Intermediate Hamiltonians for the Morse potential

In the continuum in three dimensions, H = −∇² + V(r) (ħ = 1, mass ½), with V(r) = 80(12e^(−2r) − 2e^(−r)). Bound the lowest level E with ℓ = 0 and with ℓ = 1, by splitting off a solvable Coulomb Hamiltonian H₀ and projecting the rest on N functions. Errors, in brackets, are relative to the binding energy.

Bounds are rounded outwards (lower ones down, upper ones up), and the Sturmians' κ and Z in the safe direction. Errors come from the printed numbers.

Write H = H₀ + W with W > 0. By Cauchy–Schwarz, W ≥ Σ|i⟩(B⁻¹)ᵢⱼ⟨j| for any N functions, where Bᵢⱼ = ⟨i|1/W|j⟩. Bazley takes H₀'s lowest eigenstates, so the levels are bounded below by those of an N×N matrix, but capped at the first level of H₀ that is left out. Ritz's upper bound uses ⟨i|W|j⟩ in place of B⁻¹. Integrals and eigenvalues are enclosed in interval arithmetic, and errors are measured from the middle of a validated node count's interval. The tables give that matrix's lowest eigenvalue, the cap, and the resulting bounds.

For ℓ = 0, −4.3347 < E < −4.3346, and the next level is between −1.171 and −1.170. The base potential −18/r leaves W = 18/r − 160e^(−r) + 960e^(−2r). H₀'s levels begin −81, −81/4 and −9, and its first two reduced radial functions are r e^(−9r) and (1 − 9r/2)r e^(−9r/2). In the first, ⟨1/W⟩ ≈ 0.00151680, whose inverse 659.283 replaces ⟨W⟩ = 124456014/171475 ≈ 725.797. For N = 2, with normalized functions, B ≈ [[0.00151680, −0.000358275], [−0.000358275, 0.00660240]] and B⁻¹ ≈ [[667.843, 36.2401], [36.2401, 153.427]].
N | matrix's lowest | cap | lower | Ritz | lower, next level
1 | 578.3 | −81/4 | −20.3 (368%) | 645 (15000%) | −20.3 (1630%)
2 | 130.3 | −9 | −9.00 (108%) | 206 (4850%) | −9.00 (669%)
3 | −4.203 | −81/16 | −5.07 (17%) | 27.7 (739%) | −5.07 (333%)
4 | −4.9104 | −3.24 | −4.92 (14%) | −3.50 (19%) | −3.24 (177%)
6 | −4.849 | −81/49 | −4.85 (12%) | −3.77 (13%) | −1.66 (42%)
The cap sets the lower bound on E at N = 1, 2 and 3.

The deeper base −26/r, tuned for N = 6, has the levels −169, −42.25 and −169/9. In its lowest state, ⟨1/W⟩ ≈ 0.001149135, whose inverse 870.220 replaces ⟨W⟩ = 6506584162/6751269 ≈ 963.757. For N = 2, with normalized functions, B ≈ [[0.001149135, −0.0002146715], [−0.0002146715, 0.003264053]] and B⁻¹ ≈ [[881.045, 57.9449], [57.9449, 310.179]].
N | matrix's lowest | cap | lower | Ritz | lower, next level
1 | 701.2 | −42.25 | −42.3 (876%) | 795 (18400%) | −42.3 (3510%)
2 | 260.5 | −169/9 | −18.8 (334%) | 318 (7440%) | −18.8 (1510%)
3 | 39.01 | −169/16 | −10.57 (144%) | 83.8 (2030%) | −10.57 (803%)
4 | −2.786 | −6.76 | −6.76 (56%) | 6.6 (252%) | −6.76 (478%)
6 | −4.38904 | −169/49 | −4.390 (1.3%) | −4.19 (3.3%) | −3.45 (195%)
The cap sets the lower bound on E at N = 1, 2, 3 and 4.

Bound Coulomb states are not complete, but the Sturmians Sₙ, which are r e^(−κr) times Laguerre polynomials orthonormal in the weight 1/r, are. With a base −Z/r, they make H₀ + κ² diagonal, with entries 2κ(n + 1) − Z for n = 0, 1, …. Projecting W on Sₙ/r then proves E ≥ −κ² if that diagonal plus B⁻¹ is positive, and no omitted entry is negative. Any Z ≥ 18 keeps W positive, and Z is taken about as large as the omitted entries allow. The Ritz column uses its own κ, at which −κ² is its result. For N = 1, κ = 4.5 and Z = 18 give the entries −9 and 0, and B⁻¹ ≈ 94.4452 lifts the first to 85. For N = 2, κ = 3 and Z = 18 give the entries −12, −6 and 0. Then B ≈ [[0.009320832, 0.0009873274], [0.0009873274, 0.01452156]], and the sum [[96.0648, −7.34738], [−7.34738, 63.3627]] has determinant 6000.
N | κ | Z | lower | Sturmian Ritz | time
1 | 4.5 | 18 | −20.3 (368%) | none found | 70 ms
2 | 3 | 18 | −9.00 (108%) | −0.70 (84%) | 0.2 s
3 | 2.25 | 18 | −5.07 (17%) | −2.22 (49%) | 0.4 s
4 | 2.139 | 21.3 | −4.58 (5.7%) | −3.64 (16%) | 0.5 s
6 | 2.0914 | 29 | −4.374 (0.91%) | −4.16 (4.0%) | 0.7 s
From below, six Sturmians beat the best result with six bound states.

For ℓ = 1, −4.0600 < E < −4.0599, and the next level is between −0.9991 and −0.9990. With the base −18/r, H₀'s levels begin −81/4, −9 and −81/16, and its first two reduced radial functions are r²e^(−9r/2) and (1 − 3r/2)r²e^(−3r). In the first, ⟨1/W⟩ ≈ 0.00490027, whose inverse 204.070 replaces ⟨W⟩ ≈ 298.004. For N = 2, with normalized functions, B ≈ [[0.004900268, −0.006525409], [−0.006525409, 0.1498785]] and B⁻¹ ≈ [[216.630, 9.43164], [9.43164, 7.08271]].
N | matrix's lowest | cap | lower | Ritz | lower, next level
1 | 183.8 | −9 | −9.00 (122%) | 278 (6950%) | −9.00 (801%)
2 | −2.365 | −81/16 | −5.07 (25%) | 40.4 (1100%) | −5.07 (407%)
3 | −4.728 | −3.24 | −4.73 (17%) | −2.52 (38%) | −3.24 (224%)
4 | −4.712 | −9/4 | −4.72 (16%) | −3.18 (22%) | −2.25 (125%)
6 | −4.698 | −81/64 | −4.70 (16%) | −3.56 (12%) | −1.480 (48%)
The cap sets the lower bound on E at N = 1 and 2.

The deeper base −32/r, tuned for N = 6, has the levels −64, −256/9 and −16. In its lowest state, ⟨1/W⟩ ≈ 0.002097636, whose inverse 476.727 replaces ⟨W⟩ ≈ 542.570. For N = 2, with normalized functions, B ≈ [[0.002097636, −0.0007989106], [−0.0007989106, 0.007483269]] and B⁻¹ ≈ [[496.933, 53.0523], [53.0523, 139.295]].
N | matrix's lowest | cap | lower | Ritz | lower, next level
1 | 412.7 | −256/9 | −28.5 (602%) | 479 (11900%) | −28.5 (2750%)
2 | 102.3 | −16 | −16.0 (294%) | 157 (3970%) | −16.0 (1500%)
3 | 7.84 | −10.24 | −10.24 (152%) | 28.7 (807%) | −10.24 (925%)
4 | −3.836 | −64/9 | −7.12 (75%) | −1.82 (55%) | −7.12 (613%)
6 | −4.0799 | −4 | −4.080 (0.49%) | −3.95 (2.7%) | −4.00 (300%)
The cap sets the lower bound on E at N = 1, 2, 3 and 4.

With Sturmians, the entries are 2κ(n + 2) − Z. For N = 1, κ = 3 and Z = 18 give the entries −6 and 0, and B⁻¹ ≈ 98.7796 lifts the first to 93. For N = 2, κ = 2.25 and Z = 18 give the entries −9, −4.5 and 0. Then B ≈ [[0.0211356, −0.0374506], [−0.0374506, 0.132574]], and the sum [[85.7307, 26.7603], [26.7603, 10.6024]] has determinant 190.
N | κ | Z | lower | Sturmian Ritz | time
1 | 3 | 18 | −9.00 (122%) | none found | 80 ms
2 | 2.25 | 18 | −5.07 (25%) | −1.76 (57%) | 0.2 s
3 | 2.081 | 20.8 | −4.34 (6.9%) | −3.27 (19%) | 0.3 s
4 | 2.037 | 24.4 | −4.150 (2.2%) | −3.49 (14%) | 0.4 s
6 | 2.0194 | 32 | −4.078 (0.44%) | −3.89 (4.2%) | 0.6 s
From below, six Sturmians beat the best result with six bound states.